Weighted clusters for the spin-1/2 Heisenberg model in a field on an eight-coordinated cubic net, J = (1, 1), h = 4

Spins 1/2 sit on an infinite eight-coordinated cubic net. Its 3D cell has six sites (A1 to A6), and A4(0,−1,0) is A4 shifted by (0,−1,0) cells. Each cell's 24 bonds form two symmetry classes:
class 1, J₁ = 1: A1–A2, A1–A3, A1–A4(0,−1,0), A1–A5(−1,−1,0), A2–A3, A2–A4(0,−1,−1), A2–A6(0,−1,−1), A3–A5(0,−1,0), A3–A6(1,0,0), A4–A5(−1,0,0), A4–A6, A5–A6(1,1,0) (making a connected net)
class 2, J₂ = 1: A1–A2(−1,−1,0), A1–A3(−1,0,−1), A1–A4(−1,−1,−1), A1–A5, A2–A3(0,−1,−1), A2–A4, A2–A6(1,0,−1), A3–A5(0,0,1), A3–A6(0,0,−1), A4–A5(−1,−1,−1), A4–A6(−1,0,−1), A5–A6 (making a connected net)
H = Σ J Sᵢ·Sⱼ − h Σ Sᶻᵢ counts each bond once, with h = 4 and ħ = 1. Bound the ground-state energy per site, e.

Bounds are rounded outwards (lower ones down, upper ones up), and a tiny safety margin can shift even round values. Unless stated otherwise, gaps and percentages come from the printed numbers.

Let c₁, c₂ be the means of ⟨S·S⟩ over each class and m that of ⟨Sᶻ⟩ over the sites. Then e = 2c₁ + 2c₂ − 4m. Let each bond take the field 0.5 |J| from each end. One bond splits by its total Sᶻ, with levels −0.75, 0.25, −0.25, 0.75. Term by term, e ≥ −4 × 0.75 = −3.0000.

Any state bounds e from above. These repeat a unit along the given cell vectors, perhaps with commuting or disjoint gates on top, so that interval arithmetic can evaluate them on the infinite lattice.
optimized unit | repeated by | e ≤
18 unentangled spins | (1,1,−1) (1,0,1) (0,1,1) | −1.2402
18 spins with 72 commuting gates exp(−iθSᶻSᶻ), one a bond, in local axes | (1,1,−1) (1,0,1) (0,1,1) | −1.2965
one 15-site and one 3-site cluster | (1,1,−1) (1,0,1) (0,1,1) | −1.2627
one 15-site and one 3-site cluster joined by three 4-site and two 3-site gates | (1,1,−1) (1,0,1) (0,1,1) | −1.2792

For Anderson's cluster bound, spread one cell's total couplings, 12 for c₁, 12 for c₂ and −24 for m, over the matching terms in a cluster, to make an operator W. Averaged over its symmetry copies, ⟨W⟩ = 6e in the ground state, so e ≥ λ/6 for its lowest eigenvalue λ. The weights can be tuned, and other terms added with weights that cancel over equivalent places, since neither changes that average. These are six of 50 clusters tried with tuned weights, each the best trade-off of bound and simplicity in its size range, except IV, picked as a weaker contrast:
I, a class-1 bond with three of its 13 neighbours: A1, A2, A3, A6(0,−1,−1), A2(−1,−1,0)
II, A1 with six of its eight neighbours: A1, A2, A5(−1,−1,0), A3, A4(0,−1,0), A5, A2(−1,−1,0)
III, A1 with its eight neighbours: A1, A2, A5(−1,−1,0), A3, A4(0,−1,0), A5, A2(−1,−1,0), A3(−1,0,−1), A4(−1,−1,−1)
IV, a class-1 triangle with six of its 18 neighbours: A1, A2, A3, A4, A5, A6(0,0,−1), A1(1,1,0), A2(0,1,1), A3(−1,0,−1)
V, a class-1 triangle with six of its 18 neighbours and three further sites: A1, A2, A3, A4, A5, A6(0,0,−1), A1(1,1,0), A2(0,1,1), A3(−1,0,−1), A6, A4(1,0,0), A5(−1,−1,−1)
VI, A1 with its eight neighbours and five further sites: A1, A3, A4(0,−1,0), A1(1,0,1), A2, A5(−1,−1,0), A3(−1,0,−1), A4(−1,−1,−1), A6(0,0,−1), A6(−1,−1,−1), A2(−1,0,0), A5(−1,−1,−1), A5, A2(−1,−1,0)

The table has certified lower bounds on e, with the number of free weights in brackets. The gap is from a row's best bound to the best trial state's energy, relative to that energy's magnitude, 1.2965.
cluster | sites | bonds by class | equal weights | tuned weights | added pair terms | added three-site terms | gap | seconds
I | 5 | 4+2 | −1.9303 | −1.7524 (8) | −1.7304 (16) | −1.7284 (24) | 33% | 0.1
II | 7 | 6+2 | −2.4772 | −1.6571 (5) | −1.6485 (9) | −1.6485 (11) | 27% | 0.5
III | 9 | 6+4 | −2.4399 | −1.5323 (7) | −1.5123 (15) | −1.5115 (17) | 17% | 0.6
IV | 9 | 6+6 | −1.7699 | −1.6405 (4) | −1.5511 (12) | −1.5431 (30) | 19% | 0.8
V | 12 | 12+9 | −1.6277 | −1.5127 (8) | −1.5061 (26) | −1.4980 (93) | 16% | 11
VI | 14 | 12+10 | −1.9390 | −1.5018 (16) | −1.4367 (66) | not run | 11% | 25
On VI, tuned weights close 68% of the gap from −1.9390 and added pair terms 10%.

Number the sites of V from 1 to 12. Each row's terms share its weight evenly.
for | terms | equal weight | mean in a ground state of that W | tuned weight
c₁ | 1–2, 1–3, 2–3 | 3 | −0.037 | 5.21
c₁ | 4–8, 5–7, 6–9 | 3 | −0.250 | 2.35
c₁ | 4–10, 5–11, 6–12 | 3 | −0.087 | 2.85
c₁ | 7–11, 8–10, 9–12 | 3 | 0.174 | 1.59
c₂ | 1–5, 2–4, 3–6 | 4 | −0.526 | 4.95
c₂ | 1–9, 2–7, 3–8 | 4 | −0.007 | 3.71
c₂ | 4–12, 5–10, 6–11 | 4 | −0.258 | 3.34
m | 1, 2, 3 | −6 | 0.233 | −9.68
m | 4, 5, 6 | −6 | −0.078 | −7.28
m | 7, 8, 9 | −6 | 0.416 | −3.69
m | 10, 11, 12 | −6 | 0.429 | −3.35
Equal weights let m be −0.078 on site 4 but 0.429 on the equivalent site 10. Tuning gives these two terms the weights −2.4 and −1.1, and both means become 0.214 in a mixture of the tuned W's lowest states. For total Sᶻ = 1, 2, 3, 4, 5, W's lowest levels are −8.7996, −9.0746, −9.0780, −8.6291, −7.5938, and no other sector goes below the least of them. With these rounded weights, interval Cholesky factorization proves W ≥ −9.0781, so e ≥ −1.5131. The table's −1.5127 comes from a separate certificate, with the weights tuned to seven decimals.

That optimum still tells apart operators that the lattice makes equivalent. Added terms equalize the sets (a), (b) and (c) in turn, each the best of up to four tried, using five of the 18 further free weights.
set | added terms | mean just before its turn | weight
(a) | Sᶻ₁Sᶻ₆, Sᶻ₂Sᶻ₅, Sᶻ₃Sᶻ₄ | 0.059 | 1.64
(a) | Sᶻ₆Sᶻ₇, Sᶻ₅Sᶻ₈, Sᶻ₄Sᶻ₉ | 0.040 | −1.64
(b) | SˣSˣ + SʸSʸ on 1–6, 2–5, 3–4 | 0.069 | 1.3
(b) | SˣSˣ + SʸSʸ on 4–9, 5–8, 6–7 | 0.039 | −1.3
(c) | Sᶻ₁Sᶻ₂, Sᶻ₁Sᶻ₃, Sᶻ₂Sᶻ₃ | 0.004 | 0.14
(c) | Sᶻ₅Sᶻ₇, Sᶻ₄Sᶻ₈, Sᶻ₆Sᶻ₉ | 0.008 | 0.68
(c) | Sᶻ₄Sᶻ₁₀, Sᶻ₅Sᶻ₁₁, Sᶻ₆Sᶻ₁₂ | 0.000 | −0.66
(c) | Sᶻ₇Sᶻ₁₁, Sᶻ₈Sᶻ₁₀, Sᶻ₉Sᶻ₁₂ | 0.003 | −0.16
The eleven earlier weights are now 6.05, 2.22, 2.4, 1.33, 5.12, 4.27, 2.61, −11.33, −6.64, −3.58, −2.45. With this rounding, W ≥ −9.0472, so e ≥ −1.5079, a gain of 0.0052. With unrounded weights, the three steps bring 27%, 64% and 9% of the gain. The table's −1.5061 comes from a separate certificate, with all 26 free weights tuned to seven decimals.

The best lower bound is the table's entry for VI with added pair terms, whose certificate isn't printed. So −1.4367 ≤ e ≤ −1.2965, which is 0.0563 to 0.1965 below the unentangled state's −1.2402.
uncertified mean | optimum of cluster VI | best trial state | difference × coefficient in e
c₁ | −0.0722 | −0.0160 | 0.1124
c₂ | −0.1578 | −0.0782 | 0.1592
m | 0.2442 | 0.2770 | −0.1312
The last column adds up to 0.1404, which differs from cluster VI's gap of 0.1402 owing to rounding.

Retuning cluster V, without added terms, at other values of h gives these bounds, beside its uncertified means:
h | e ≥ | c₁ | c₂ | m
1 | −1.1493 | −0.15 | −0.41 | 0.04
2 | −1.2146 | −0.15 | −0.37 | 0.09
3 | −1.3295 | −0.13 | −0.30 | 0.15
5 | −1.7571 | −0.08 | −0.16 | 0.26
6 | −2.0613 | 0.02 | −0.05 | 0.33
8 | −3.0001 | 0.25 | 0.25 | 0.50
Used as a trial state at another h, the original ground state has energy e + (−m)(h − 4), which can't be below that row's bound. Since e ≤ −1.2965, h = 6 gives m ≤ (−2.0613 + 1.2965)/(−2) ≤ 0.383 and h = 1 gives m ≥ (−1.1493 + 1.2965)/3 ≥ 0.049.